H in a magnetic field of 3 and in a cavity of radius 2, m = −1: bounding the mean square radius from both sides by a moment bootstrap

An electron moves at distance r from a charge 1 fixed at the origin, and at distance ρ from the z axis. A magnetic field of strength 3 is parallel to z. In the symmetric gauge, and with spin left out, it adds 3²/8 times the squared distance from the axis, and 3/2 times the angular momentum about it. A hard wall confines it to r ≤ 2. E is the lowest level with angular momentum −1 about the z axis. In atomic units
  H = −∇²/2 + V, with V = −1/r − 3/2 + 9ρ²/8.
Take it as known from a trial state that E ≤ 1.22351. The trial state's other means are not bounds, however. The task is to bound the mean square radius in the exact state, without a basis set.

The configurations are 0 ≤ ρ ≤ r ≤ 2. The lowest state is unique and has no nodes beyond those that its symmetry forces, so it is χ times a function of r and ρ, where χ = x − iy. As ∇²χ = 0, ∇²(χf) = χΔf, where Δf = ∇²f + 2∇χ·∇f/χ. Then
  |∇r|² = 1, |∇ρ|² = 1, ∇r·∇ρ = ρ/r, Δr = 4/r, Δρ = 3/ρ.
The quantity to bound is the mean of O = r². In the trial state, which comes from a large variational calculation, this mean is about 1.23 (computed).

Let ψ be the lowest state, ⟨X⟩ the mean of X with weight |ψ|², and g = ∇ ln(ψ/χ). For any function f, ⟨f(H − E)⟩ = 0, which after integrating by parts reads
  ⟨f|g|²/2 + f(V − E) − Δf/4⟩ = 0.
For any vector field Y, integrating by parts gives
  ⟨Y·g + div Y/2⟩ = 0,
where div includes the weight |χ|², so that div(h∇v) = ∇h·∇v + hΔv. Here Y and ∇f must stay bounded near the charges, have no jumps, and grow at most like a power, so that no boundary term is left. The bootstrap keeps a few of these identities, forgets that they come from a wave function, and allows any probability distribution of the configuration and of g that satisfies them. The bound is the most extreme mean of any allowed distribution. An identity that this distribution already satisfies can't improve it alone. One that it violates may not either, if other distributions tie with it. To prove a bound, add the identities with multipliers, so that f and Y become sums. Completing the square in g gives
  ⟨f(V − E) − Δf/4 + div Y/2 − |Y|²/(2f)⟩ ≤ 0, provided that f ≥ 0.
As f ≥ 0, this stays true with E raised to 1.22351. Call the function in these brackets U. Then if O + U ≥ C everywhere, ⟨O⟩ ≥ C, and if O − U ≤ C everywhere, ⟨O⟩ ≤ C. “Proved” means that this was verified rigorously for all configurations by Bernstein subdivision. Proved bounds are rounded outwards. Limits are for ε → 0⁺, and a vanishing probability can still add to a mean that is large there. The distributions are rounded, so they meet even the kept identities only to within about 3% of their terms.

Each round scans a list of 16 simple identities for single additions, taking each f with its matching Y. It also looks for groups, by adding all the identities up to some degree and, if they gain, dropping the least useful in turn. It sets aside additions that gain too little, are numerically doubtful, or would bring more than 6 new identities or 14 in all. Of the rest it keeps the one with the largest estimate of ln(old gap/new gap)/(n + 1), even if another has a better bound. Here n is the number of identities added, and the gap is to the trial state's mean of O. Any other additions shown are picked afterwards, and only if their bounds are worse and don't nearly tie. The tests on the distributions also come afterwards, and play no part in the choice.

First the lower bound. Start with (1) and (2):
  (1) f = 1: ⟨|g|²⟩/2 − ⟨1/r⟩ − 3/2 + 9⟨ρ²⟩/8 − E = 0.
  (2) Y = ∇r: ⟨∇r·g⟩ + 2⟨1/r⟩ = 0.
With f = 0.14 and Y = 0.4∇r, ⟨O⟩ ≥ 0.47 is proved.
The allowed distribution with the smallest ⟨O⟩ is about this one (computed), which no wave function has:
  probability 1 at r = 0.69, ρ = 0 (along the axis), with g = −2.86∇r

Round 1. Some of the candidate identities, tested on this distribution with E = 1.22351:
  (3) Y = r∇r: ⟨r∇r·g⟩ + 5/2 = 0.
    Here the left side is −1.97 + 2.50 ≈ 0.53.
  (4) Y = ρ∇ρ: ⟨ρ∇ρ·g⟩ + 2 = 0.
    Here the left side is 0 + 2.00 ≈ 2.00.
Adding identities to those kept so far would give (computed):
  (3): ⟨O⟩ ≥ 0.75
  (3) and (4): ⟨O⟩ ≥ 1.02
  (4): ⟨O⟩ ≥ 0.60
Keep (3) and (4). With f = 0.62 and Y = (0.31 + r)∇r + 0.3ρ∇ρ, ⟨O⟩ ≥ 1.01 is proved.
The allowed distribution with the smallest ⟨O⟩ is about this one (computed), which no wave function has:
  probability 0.84 at r = 0.96, ρ = 0.96 (perpendicular to the axis), with g = −2.05∇r − 0.46∇ρ
  probability 0.16 at r = 1.25, ρ = 0 (along the axis), with g = −2.52∇r
  probability 0.24ε at r = ε, ρ = 0 (at the origin, along the axis), with g = −0.5∇r

Round 2. Some of the candidate identities, tested on this distribution with E = 1.22351:
  (5) f = r: ⟨r|g|²⟩/2 − ⟨1/r⟩ − 1 − 3⟨r⟩/2 + 9⟨rρ²⟩/8 − E⟨r⟩ = 0.
    Here the left side is 3.18 − 1.24 − 1.00 − 1.51 + 0.84 − 1.23 ≈ −0.96.
  (6) Y = rρ∇ρ: ⟨rρ∇ρ·g⟩ + 2⟨r⟩ + ⟨ρ²/r⟩/2 = 0.
    Here the left side is −1.94 + 2.01 + 0.40 ≈ 0.47.
  (7) Y = r²∇r: ⟨r²∇r·g⟩ + 3⟨r⟩ = 0.
    Here the left side is −2.57 + 3.02 ≈ 0.45.
  (8) f = r²: ⟨r²|g|²⟩/2 − 5/2 − ⟨r⟩ − 3⟨r²⟩/2 + 9⟨r²ρ²⟩/8 − E⟨r²⟩ = 0.
    Here the left side is 3.23 − 2.50 − 1.01 − 1.54 + 0.80 − 1.25 ≈ −2.27.
  (9) Y = ρ²∇r: ⟨ρ²∇r·g⟩ + 3⟨ρ²/r⟩ = 0.
    Here the left side is −1.94 + 2.42 ≈ 0.48.
  (10) f = ρ²: ⟨ρ²|g|²⟩/2 − 2 − ⟨ρ²/r⟩ − 3⟨ρ²⟩/2 + 9⟨ρ⁴⟩/8 − E⟨ρ²⟩ = 0.
    Here the left side is 2.44 − 2.00 − 0.81 − 1.16 + 0.80 − 0.95 ≈ −1.68.
Adding identities to those kept so far would give (computed):
  (7): ⟨O⟩ ≥ 1.032
  (5), (6), (7) and (8): ⟨O⟩ ≥ 1.189
  (9): ⟨O⟩ ≥ 1.033
  (9) and (10): ⟨O⟩ ≥ 1.035
Keep (5), (6), (7) and (8). Leaving one of them out would give, for example (computed):
  (5), (6) and (7) alone: ⟨O⟩ ≥ 1.137
  (5), (6) and (8) alone: ⟨O⟩ ≥ 1.118
With f = 1.7286 − 1.04r + 0.12r² and Y = (0.347 + 1.47r − 0.6r²)∇r + (0.81ρ − 0.4rρ)∇ρ, ⟨O⟩ ≥ 1.188 is proved.
The allowed distribution with the smallest ⟨O⟩ is about this one (computed), which no wave function has:
  probability 0.549 at r = 1.25, ρ = 1.25 (perpendicular to the axis), with g = −2.02∇r − 0.629∇ρ
  probability 0.3 at r = 0.8, ρ = 0.1 (at 7° to the axis), with g = −1.17∇r − 0.05∇ρ
  probability 0.13 at r = 0.62, ρ = 0.62 (perpendicular to the axis), with g = −0.91∇r − 0.308∇ρ
  probability 0.016 at r = 2, ρ = 0 (at the wall, along the axis), with g = −6.9∇r
  probability 0.005 at r = 2, ρ = 2 (at the wall, perpendicular to the axis), with g = −6.9∇r − 0.16∇ρ
  probability 0.029ε at r = ε, ρ = 0 (at the origin, along the axis), with g = −0.201∇r

Round 3. Some of the candidate identities, tested on this distribution with E = 1.22351:
  (11) Y = r³∇r: ⟨r³∇r·g⟩ + 7⟨r²⟩/2 = 0.
    Here the left side is −4.22 + 4.14 ≈ −0.08.
  (12) Y = r²ρ∇ρ: ⟨r²ρ∇ρ·g⟩ + 2⟨r²⟩ + ⟨ρ²⟩ = 0.
    Here the left side is −3.16 + 2.37 + 0.93 ≈ 0.14.
  (9) as above.
    Here the left side is −2.48 + 2.34 ≈ −0.14.
Adding identities to those kept so far would give (computed):
  (11): ⟨O⟩ ≥ 1.196
  (12): ⟨O⟩ ≥ 1.201
  (9): ⟨O⟩ ≥ 1.196
Keep (12). With f = 1.9647 − 1.48r + 0.27r² and Y = (0.2555 + 1.51r − 0.65r²)∇r + (1.038ρ − 0.87rρ + 0.18r²ρ)∇ρ, ⟨O⟩ ≥ 1.2 is proved.
The allowed distribution with the smallest ⟨O⟩ is about this one (computed), which no wave function has:
  probability 0.457 at r = 1.29, ρ = 1.29 (perpendicular to the axis), with g = −2.22∇r − 0.55∇ρ
  probability 0.33 at r = 0.64, ρ = 0.64 (perpendicular to the axis), with g = −0.847∇r − 0.315∇ρ
  probability 0.2 at r = 1.14, ρ = 0 (along the axis), with g = −1.8∇r
  probability 0.008 at r = 2, ρ = 2 (at the wall, perpendicular to the axis), with g = −7.98∇r − 0.43∇ρ
  probability 0.005 at r = 2, ρ = 0 (at the wall, along the axis), with g = −7.98∇r
  probability 0.0036ε at r = ε, ρ = 0 (at the origin, along the axis), with g = −0.13∇r

Round 4. Some of the candidate identities, tested on this distribution with E = 1.22351:
  (9) as above.
    Here the left side is −2.53 + 2.45 ≈ −0.08.
  (10) as above.
    Here the left side is 4.14 − 2.00 − 0.82 − 1.39 + 1.63 − 1.14 ≈ 0.42.
  (13) f = rρ²: ⟨rρ²|g|²⟩/2 − 2⟨r⟩ − 2⟨ρ²/r⟩ − ⟨ρ²⟩ − 3⟨rρ²⟩/2 + 9⟨rρ⁴⟩/8 − E⟨rρ²⟩ = 0.
    Here the left side is 6.09 − 2.11 − 1.63 − 0.93 − 1.70 + 2.16 − 1.38 ≈ 0.50.
  (14) f = r³: ⟨r³|g|²⟩/2 − 9⟨r⟩/2 − ⟨r²⟩ − 3⟨r³⟩/2 + 9⟨r³ρ²⟩/8 − E⟨r³⟩ = 0.
    Here the left side is 7.84 − 4.75 − 1.21 − 2.20 + 2.16 − 1.80 ≈ 0.04.
  (15) Y = rρ²∇r: ⟨rρ²∇r·g⟩ + 7⟨ρ²⟩/2 = 0.
    Here the left side is −3.36 + 3.25 ≈ −0.11.
Adding identities to those kept so far would give (computed):
  (9): no gain (meaning under about 1% of what is left to gain)
  (10), (13) and (14): ⟨O⟩ ≥ 1.2085
  (15): ⟨O⟩ ≥ 1.2014
Keep (10), (13) and (14). Leaving one of them out would give, for example (computed):
  (10) and (13) alone: ⟨O⟩ ≥ 1.2015
  (10) and (14) alone: ⟨O⟩ ≥ 1.2023
With f = 1.755 − 0.94r − 0.15r² + 0.05ρ² + 0.1r³ − 0.03rρ² and Y = (0.408 + 1.37r − 0.64r²)∇r + (0.88ρ − 0.5rρ + 0.006r²ρ)∇ρ, ⟨O⟩ ≥ 1.208 is proved.

Now the upper bound. Start with (1) and (2).
These alone give nothing beyond the range of O itself (computed).

Round 1. Adding identities to those kept so far would give (computed):
  (3) and (5): ⟨O⟩ ≤ 3.66
  (9) and (10): no gain
  (3), (4), (6) and (7): ⟨O⟩ ≤ 2.78
  (7): no gain
Keep (3), (4), (6) and (7). Leaving one of them out would give, for example (computed):
  (3), (4) and (6) alone: ⟨O⟩ ≤ 3.75
  (3), (4) and (7) alone: ⟨O⟩ ≤ 2.99
With f = 0.7 and Y = (4.2 − 7.6r + 3r²)∇r + (2.5ρ − rρ)∇ρ, ⟨O⟩ ≤ 2.84 is proved.
The allowed distribution with the largest ⟨O⟩ is about this one (computed), which no wave function has:
  probability 0.29 at r = 2, ρ = 2 (at the wall, perpendicular to the axis), with g = −1.43∇r − 1.43∇ρ
  probability 0.26 at r = 2, ρ = 0 (at the wall, along the axis), with g = −1.43∇r
  probability 0.24 at r = 1, ρ = 1 (perpendicular to the axis), with g = 0.57∇r − 2.14∇ρ
  probability 0.21 at r = 1.27, ρ = 0 (along the axis), with g = 0.876∇r

Round 2. Some of the candidate identities, tested on this distribution with E = 1.22351:
  (5) as above.
    Here the left side is 3.30 − 0.68 − 1.00 − 2.41 + 2.88 − 1.97 ≈ 0.12.
  (8) as above.
    Here the left side is 6.23 − 2.50 − 1.61 − 4.17 + 5.49 − 3.40 ≈ 0.04.
  (12) as above.
    Here the left side is −7.01 + 5.56 + 1.40 ≈ −0.05.
  (14) as above.
    Here the left side is 12.1 − 7.2 − 2.8 − 7.6 + 10.7 − 6.2 ≈ −1.0.
  (16) Y = ρ³∇ρ: ⟨ρ³∇ρ·g⟩ + 3⟨ρ²⟩ = 0.
    Here the left side is −7.01 + 4.20 ≈ −2.81.
Adding identities to those kept so far would give (computed):
  (5), (8), (12) and (14): ⟨O⟩ ≤ 1.94
  (16): no gain
  (5): ⟨O⟩ ≤ 2.76
Keep (5), (8), (12) and (14). Leaving one of them out would give, for example (computed):
  (5), (8) and (14) alone: ⟨O⟩ ≤ 2.09
  (5), (8) and (12) alone: ⟨O⟩ ≤ 2.60
With f = 1.32 − 4.9r + 5.6r² − 1.7r³ and Y = (0.02 − 0.4r + 0.5r²)∇r + (−2.19ρ + 4.6rρ − 1.8r²ρ)∇ρ, ⟨O⟩ ≤ 1.97 is proved.
One more round was tried, but did not end in a better proved bound.

Together, 1.208 ≤ ⟨O⟩ ≤ 1.97.